A wire with four sharp bends

A hard-walled strip of width 1 has mitred corners. Its centre line comes from infinity, turns 45° left at A, runs 1, turns 90° right at B, runs 3, turns 120° left at C, runs 1.5, turns 45° right at D, and goes on for ever. Bound the eigenvalues λₙ of −∇² below the continuum's edge π².

Bounds are rounded outwards (lower ones down, upper ones up). Gaps and binding energies come from the printed numbers.

A 60° sector of radius 2 fits into the outer corner at C, out to the inner corner. The first zero of J₃ is below 6.381, so λ₁ ≤ (6.381/2)² ≤ 10.18, too high to show binding.

Let the two leads start 1/4 beyond the first and last inner corners. Cut each lead off. A hard wall at the cut raises the levels. A Robin wall with the coefficient κ = √(t − ε), where t is that lead's threshold, can only lower any level that lies below the energy ε. With ε at the edge, finite elements (Lehmann–Goerisch from below, Ritz from above) bracket the count:

lead kept, in widths | Robin levels ≥ | hard levels ≤ | count | time
0 | 7.812, 8.906, 10.81 | 7.955, 9.454, 12.37 | 2 | 0.3 s
1/2 | 7.865, 9.029, 10.44 | 7.901, 9.246, 11.78 | 2 | 0.3 s
3/2 | 7.880, 9.103, 10.14 | 7.885, 9.142, 10.89 | 2 | 0.3 s

Putting ε at each level gives the lower bounds below, and trial tails that decay at the rate κ give the upper ones. Binding is the edge minus the upper bound.

n | κ | lower | upper | binding/edge | gap/binding
1 | 1.409 | 7.88243 | 7.88295 | 20.1% | 0.026%
2 | 0.8644 | 9.12176 | 9.12203 | 7.57% | 0.036%

So exactly two levels lie below the edge. By the same method, a lone bend has its lowest level in [9.8208, 9.8210] at 45°, [9.1690, 9.1702] at 90° and [7.9131, 7.9186] at 120°. So by the upper bounds λ₁ binds 1.02 times as strongly as the sharpest bend alone. The table gives the trial probabilities (uncertified).

n | AB | BC | CD | both ends
1 | 0.3% | 49.1% | 47.7% | 2.9%
2 | 41.3% | 39.9% | 1.5% | 17.3%